Bounds on ground-state correlations in the ionic Hubbard model on the stub chain at n = 2/9

Spin-½ electrons move on an infinite one-dimensional lattice with sites A, B and C in each cell. Each cell's bonds, with the far end's cell offset in brackets, are of two types:
  α (backbone): A–B, B–A(1), with t = 1
  β (stubs): A–C, with t = 2
Coordination numbers are 3 for A, 2 for B, and 1 for C.

  H = −Σ_bonds t T_ij + Σ_sites [U d_i + ε n_i],

with T_ij = Σ_σ (c†_iσ c_jσ + h.c.), n_i = n_i↑ + n_i↓ and d_i = n_i↑ n_i↓. Here U = 10; ε = 0.5 on A; ε = −0.5 on B and C. There are n = 2/9 electrons per site, or 2/3 per cell, and e is the ground-state energy per site. What can be proved about ⟨d(B0)⟩ and ⟨n(C0)⟩ and about other local means, in any ground state averaged over the translations and point symmetries of H? Sites are named by position, so B1 is site B of cell 1.

Bounds and proved ranges are rounded outwards (lower ends down, upper ends up). Percentages and ratios come from the printed numbers.

Averaging also over spin rotations changes none of the means bounded here. The state's expectation values (moments) have the given density, and obey four more kinds of constraint. Minimizing and maximizing a mean over all symmetric moments that do so is a semidefinite program, whose dual certifies the range.

Positivity: ⟨O†O⟩ ≥ 0 for every O on one bond, and for all linear combinations of the following. Operators are taken from windows: those of radius 0 to 4, counted in bonds, around the site C0 hold 1, 2, 4, 6 and 10 sites. The largest supplies c_i; b_i. That of radius 2 supplies S_i; {n_i, n_i²}; c_i c_i; c†_i c_j; c_i c_j; ñ_i c_j; S_i c_j; c†_i c_j c_j; S_i S_j; c†_i c_j c_k; S_i c_l. Here a pair i, j is a bond; a triple i, j, k is any three connected sites; l is two bonds from i; ñ_i = n_i − 1; b_iσ = (2n_i,−σ − 1)c_iσ; S is the spin. Adjoints and all spin components are included. Positivity is also imposed for all O on the sites A0 B0 C0, A0 B0 A1 and B0 A1 B1. These involve 535 moments and give e ≥ −0.6173.

Energy: a ground state lies below every trial state. Uncorrelated sites, filled at random so as to minimize just the on-site terms, have energy −1/9. A Hartree–Fock state (local spins up to 0.14, a net spin of 0.11 per site) gives e ≤ −0.5897. Matrix-product states of bond dimension 16 and 40 give e ≤ −0.5964 and −0.5969. So the moments' energy is held below −0.5969.

Stationarity: ⟨[H, O]⟩ = 0 for every number-conserving O. A search among O of low degree gave 43 independent equations with no new moments, raising the bound to −0.6171. Of six simple examples, the three most violated without stationarity follow. We write P_ij = c†_i↑ c†_i↓ c_j↓ c_j↑ + h.c., X_ij = Σ_σ (c†_iσ c_jσ + h.c.) n_i,−σ, Y_ij = Σ_σ (c†_iσ c_jσ + h.c.)(n_i,−σ − n_j,−σ)², S_ij = ½ c†_i σ c_j + h.c. (σ being the Pauli matrices) and R_kij = c†_k↑ c†_k↓ (c_i↓ c_j↑ + c_j↓ c_i↑) + h.c.
O = Σ_σ n_i,−σ c†_iσ c_jσ − h.c., with i = B1, j = A1, gives after merging equivalent terms
  4⟨d(B1)⟩ − ⟨n(A1) n(B1)⟩ + 4⟨S(A1)·S(B1)⟩ + 2⟨P(A1,B1)⟩ − 5⟨X(A1,B1)⟩ + 4⟨X(B1,A1)⟩ + 5⟨Y(A1,B1)⟩ + 2⟨X(B1,C1)⟩ + ⟨X(B0,B1)⟩ − 0.5⟨n(B1) T(A1,A2)⟩ + 2⟨S(B1)·S(A1,A2)⟩ + ⟨R(B1,A1,A2)⟩ = 0.
From the best trial state's unrounded means these terms are about 0.00200, −0.01650, −0.03560, 0.00234, −0.04505, 0.02836, 0.08035, 0.01384, 0.00655, −0.00891, −0.04022 and 0.01278, with sum −0.00006. Without stationarity, the moments found at the lowest and highest ⟨d(B0)⟩ make it −0.03 and 0.25.
O = Σ_σ c†_iσ c_jσ − h.c., with i = B1, j = A1, gives after merging equivalent terms
  −2⟨n(A1)⟩ + 2⟨n(B1)⟩ − ⟨T(A1,B1)⟩ − 10⟨X(A1,B1)⟩ + 10⟨X(B1,A1)⟩ + 2⟨T(B1,C1)⟩ − ⟨T(A1,A2)⟩ + ⟨T(B0,B1)⟩ = 0.
From the best trial state's unrounded means these terms are about −0.538, 0.339, −0.378, −0.090, 0.071, 0.685, −0.334 and 0.245, which cancel to three decimals. Without stationarity, the moments found at the lowest and highest ⟨d(B0)⟩ make it −0.02 and 0.22.
O = Σ_σ c†_iσ c_jσ − h.c., with i = C0, j = A0, gives after merging equivalent terms
  −4⟨n(A0)⟩ + 4⟨n(C0)⟩ − ⟨T(A0,C0)⟩ − 10⟨X(A0,C0)⟩ + 10⟨X(C0,A0)⟩ + 2⟨T(B0,C0)⟩ = 0.
From the best trial state's unrounded means these terms are about −1.08, 0.91, −0.49, −0.05, 0.02 and 0.69, which cancel to two decimals. Without stationarity, the moments found at the lowest and highest ⟨d(B0)⟩ make it −0.03 and 0.002.

Stability: the state is a ground state of H − μN for some chemical potential μ, so ⟨O†[H − μN, O]⟩ ≥ 0. This is imposed for linear combinations of one-site operators from the window of radius 2. Since μ is unknown, they have to conserve N. For Hermitian O it is the sum rule ⟨[O, [H, O]]⟩ ≥ 0:
  O = d(B0) gives 2⟨X(B0,A0)⟩ ≥ 0;
  O = n(B0) gives 2⟨T(A0,B0)⟩ ≥ 0.

The table has the proved ranges as constraints are added, and then as some are weakened again.
constraints | ⟨d(B0)⟩ | ⟨n(C0)⟩ | seconds
single bonds and energy | 0.0000 to 0.0100 | 0.063 to 0.362 | <0.1
positivity and energy | 0.0000 to 0.0062 | 0.116 to 0.332 | 3
+ stationarity | 0.0000 to 0.0042 | 0.193 to 0.245 | 3
+ stability | 0.0000 to 0.0042 | 0.193 to 0.245 | 2
all four, with the mean-field ceiling −0.5897 | 0.0000 to 0.0057 | 0.189 to 0.254 | 2
no energy ceiling | 0.0000 to 0.2081 | 0.029 to 0.479 | 2
no energy ceiling and no stability | 0.0000 to 0.3169 | 0.000 to 0.595 | 3
For ⟨d(B0)⟩, stationarity narrows the range by 32%. With no ceiling it is 50 times as wide, and there stability cuts 34% of the range. For ⟨n(C0)⟩, stationarity narrows the range by 76%. With no ceiling it is 8.7 times as wide, and there stability cuts 24% of the range.

With all constraints, the proved ranges are these, beside uncertified values.
mean | bonds apart | proved range | best trial state | mean field
⟨n(C0)⟩ | 0 | 0.193 to 0.245 | 0.228 | 0.238
⟨n(A0)⟩ | 0 | 0.256 to 0.280 | 0.269 | 0.270
⟨n(B0)⟩ | 0 | 0.150 to 0.217 | 0.169 | 0.159
⟨d(B0)⟩ | 0 | 0.0000 to 0.0042 | 0.0005 | 0.0000
⟨d(C0)⟩ | 0 | 0.0000 to 0.0035 | 0.0001 | 0.0000
⟨d(A0)⟩ | 0 | 0.0000 to 0.0033 | 0.0009 | 0.0000
⟨T(A0,B0)⟩ | 1 | 0.356 to 0.432 | 0.378 | 0.348
⟨T(A0,C0)⟩ | 1 | 0.438 to 0.512 | 0.493 | 0.505
⟨T(B0,B1)⟩ | 2 | 0.162 to 0.362 | 0.245 | 0.163
⟨S(A0)·S(B0)⟩ | 1 | −0.021 to 0.005 | −0.009 | 0.003
⟨S(A0)·S(C0)⟩ | 1 | −0.013 to 0.004 | −0.003 | 0.0001
⟨n(A0) n(C0)⟩ | 1 | 0.000 to 0.018 | 0.004 | 0.0005
⟨n(A0) n(B0)⟩ | 1 | 0.000 to 0.028 | 0.016 | 0.013
⟨n(B0) n(B1)⟩ | 2 | 0.000 to 0.065 | 0.021 | 0.019
⟨n(B0) n(C0)⟩ | 2 | 0.000 to 0.033 | 0.015 | 0.013
⟨P(A0,B0)⟩ | 1 | −0.0028 to 0.0034 | 0.0012 | 0.0000

The sign of the spin correlation is left open for ⟨S(A0)·S(B0)⟩ and ⟨S(A0)·S(C0)⟩. The ranges prove, for instance, ⟨n(A0)⟩ > ⟨n(C0)⟩, ⟨n(A0)⟩ > ⟨n(B0)⟩ and ⟨T(A0,C0)⟩ > ⟨T(A0,B0)⟩. They exclude the mean-field value of ⟨T(A0,B0)⟩. The energy itself is known to 4.2% of the 0.4858 gained over the uncorrelated sites: −0.6171 ≤ e ≤ −0.5969.